Order of two Bloch levels at X in a face-centred cubic lattice with space group Fm3̄c

A particle in the infinite continuum has H = −∇² + V, with

V = 3 C₁
C₁ = cos 5x cos 3y cos z − cos 5x cos y cos 3z + cyclic

Lengths are in units of a/2π and energies of (2πħ/a)²/2m, for a cube of side a. Reciprocal vectors G = (h, j, l) have integer entries that are all even or all odd, and |G|² = h² + j² + l².

At Bloch vector k = (1, 0, 0), sector A is even under (x, y, z) → (x, −y, z) and (x, z, y + π), and odd under (−x, y, z). Sector B is even under (−x, y, z), (x, −y, z) and (x, z, y + π). Bound their lowest levels, E_A and E_B, and Δ = E_B − E_A. “+ cyclic” adds the two images, under x → y → z → x, of all the terms before it in its sum.

Bounds are rounded outwards (lower ones down, upper ones up), and each term in a sum's upper bound is rounded up. Percentages, and bounds on Δ for this V, come from the printed numbers.

Term by term V ≥ −(3×6) = −18, and subdividing the cell proves V ≥ v = −8.93.

Sector A has symmetrized waves of kinetic energy 1, 5, 9, …, of which six are needed.

function | kinetic energy t | mean square
f₁ = sin x | 1 | 1/2
f₂ = sin 4x cos 3y cos z − sin 4x cos y cos 3z | 26 | 1/4
f₃ = sin 2x cos 5y cos z − sin 2x cos y cos 5z | 30 | 1/4
f₄ = sin 2x cos 5y cos 3z − sin 2x cos 3y cos 5z | 38 | 1/4
f₅ = sin 4x cos 5y cos z − sin 4x cos y cos 5z | 42 | 1/4
f₆ = sin 6x cos 3y cos z − sin 6x cos y cos 3z | 46 | 1/4

C₁f₁ = −(1/2) f₂ + (1/2) f₃ + (1/2) f₄ − (1/2) f₅ + (1/2) f₆
Vf₁ = −1.5 f₂ + 1.5 f₃ + 1.5 f₄ − 1.5 f₅ + 1.5 f₆

So f₁ has energy θ = 1, and squared couplings (after normalization) w₂ = 1.5²/2 = 1.125, w₃ = 1.5²/2 = 1.125, w₄ = 1.5²/2 = 1.125, w₅ = 1.5²/2 = 1.125 and w₆ = 1.5²/2 = 1.125. Orthogonal to f₁, H ≥ t + v ≥ 5 − 8.93 = −3.93. By the Schur complement, any E below −3.93 with Σ w/(t + v − E) ≤ θ − E is a lower bound. At E = −3.94 the sum is 1.125/21.01 + 1.125/25.01 + 1.125/33.01 + 1.125/37.01 + 1.125/41.01 ≤ 0.054 + 0.045 + 0.035 + 0.031 + 0.028 = 0.193, and θ − E = 4.94, so E_A ≥ −3.94. Temple's inequality gives nothing from f₁, since −3.93, the bound on the sector's second level, doesn't exceed θ. V averages 0 in f₂, so f₁ + u f₂ has energy (1 − 1.5 u + 13 u²)/(1 + 0.5 u²), and u = 0.06 gives E_A ≤ 0.96.

Sector B starts at t = 1, 5, 9, …, of which seven are needed.

function | t | mean square
g₁ = cos x | 1 | 1/2
g₂ = cos 4x cos 3y cos z − cos 4x cos y cos 3z | 26 | 1/4
g₃ = cos 2x cos 5y cos z − cos 2x cos y cos 5z | 30 | 1/4
g₄ = cos 5y cos 3z − cos 3y cos 5z | 34 | 1/2
g₅ = cos 2x cos 5y cos 3z − cos 2x cos 3y cos 5z | 38 | 1/4
g₆ = cos 4x cos 5y cos z − cos 4x cos y cos 5z | 42 | 1/4
g₇ = cos 6x cos 3y cos z − cos 6x cos y cos 3z | 46 | 1/4

C₁g₁ = (1/2) g₂ − (1/2) g₃ + (1/2) g₄ + (1/2) g₅ − (1/2) g₆ + (1/2) g₇
Vg₁ = 1.5 g₂ − 1.5 g₃ + 1.5 g₄ + 1.5 g₅ − 1.5 g₆ + 1.5 g₇

Here θ = 1, and w₂ = 1.5²/2 = 1.125, w₃ = 1.5²/2 = 1.125, w₄ = 1.5² = 2.25, w₅ = 1.5²/2 = 1.125, w₆ = 1.5²/2 = 1.125 and w₇ = 1.5²/2 = 1.125. E must stay below 5 − 8.93 = −3.93. At E = −3.94 the sum is 1.125/21.01 + 1.125/25.01 + 2.25/29.01 + 1.125/33.01 + 1.125/37.01 + 1.125/41.01 ≤ 0.054 + 0.045 + 0.078 + 0.035 + 0.031 + 0.028 = 0.271, and θ − E = 4.94, so E_B ≥ −3.94. Temple fails, as −3.93 ≤ θ. V averages 0 in g₄, so g₁ + u g₄ has energy (1 + 3 u + 34 u²)/(1 + u²), and u = −0.045 gives E_B ≤ 0.94.

So far −4.9 ≤ Δ ≤ 4.88, which leaves the order open. Now let P project on a sector's n functions of least kinetic energy, listed above or not. Ritz's upper bound ignores the rest. Schur's lower bound keeps the couplings to them, but lowers V to −8.93 among them. Aronszajn's lowers W = V + 8.93 ≥ 0 to WP(PWP)⁻¹PW, and also bounds the second level, which Temple's inequality needs.

sector | n | Ritz (upper) | Schur | Aronszajn | Temple | (upper − best lower)/splitting | time
A | 1 | 1.00 | −3.94 | −3.94 | no bound | 7568% | 3 ms
A | 4 | 1.00 | 0.76 | 0.77 | −0.84 | 352% | 4 ms
A | 9 | 1.00 | 0.75 | 0.77 | −0.51 | 352% | 4 ms
A | 22 | 0.883 | 0.812 | 0.814 | 0.269 | 106% | 8 ms
A | 49 | 0.82702 | 0.82641 | 0.82643 | 0.81388 | 0.90% | 16 ms
A | 109 | 0.826499 | 0.826471 | 0.826471 | 0.825592 | 0.043% | 47 ms
A | 242 | 0.82647337 | 0.82647331 | 0.82647330 | 0.82647064 | 9.2×10⁻⁵% | 0.2 s
B | 1 | 1.00 | −3.94 | −3.94 | no bound | 7568% | 4 ms
B | 4 | 1.00 | 0.67 | 0.68 | −125.78 | 490% | 5 ms
B | 9 | 1.00 | 0.67 | 0.69 | −1.05 | 475% | 6 ms
B | 20 | 0.85 | 0.73 | 0.74 | −0.02 | 169% | 8 ms
B | 46 | 0.76209 | 0.76109 | 0.76112 | 0.74246 | 1.5% | 15 ms
B | 102 | 0.76131 | 0.76118 | 0.76118 | 0.75773 | 0.20% | 40 ms
B | 228 | 0.76119494 | 0.76119481 | 0.76119480 | 0.76118861 | 0.00020% | 0.2 s

Hence −0.06527856 ≤ Δ ≤ −0.06527837, and B is lower. Among all the levels at this k (uncertified), E_A is band 2 and E_B is band 1.

First-order perturbation theory gives Δ = 0, missing the splitting. Second order gives 1 − 1.125/25 − 1.125/29 − 1.125/37 − 1.125/41 − 1.125/45 ≈ 0.8334 for A, which is provably too high, by about 11% of |Δ|. For B it gives 1 − 1.125/25 − 1.125/29 − 2.25/33 − 1.125/37 − 1.125/41 − 1.125/45 ≈ 0.7652, which is provably too high, by about 6.1% of |Δ|.

With λV in place of V, the two unrounded second-order sums predict Δ ≈ −0.06818 λ².

λ | predicted | certified Δ
−1 | −0.0682 | [−0.0653, −0.0652]
0.25 | −0.00426 | [−0.00426, −0.00425]
0.5 | −0.0170 | [−0.0169, −0.0168]
1 | −0.0682 | [−0.0653, −0.0652]
2 | −0.273 | [−0.224, −0.223]
4 | −1.09 | [−0.384, −0.383]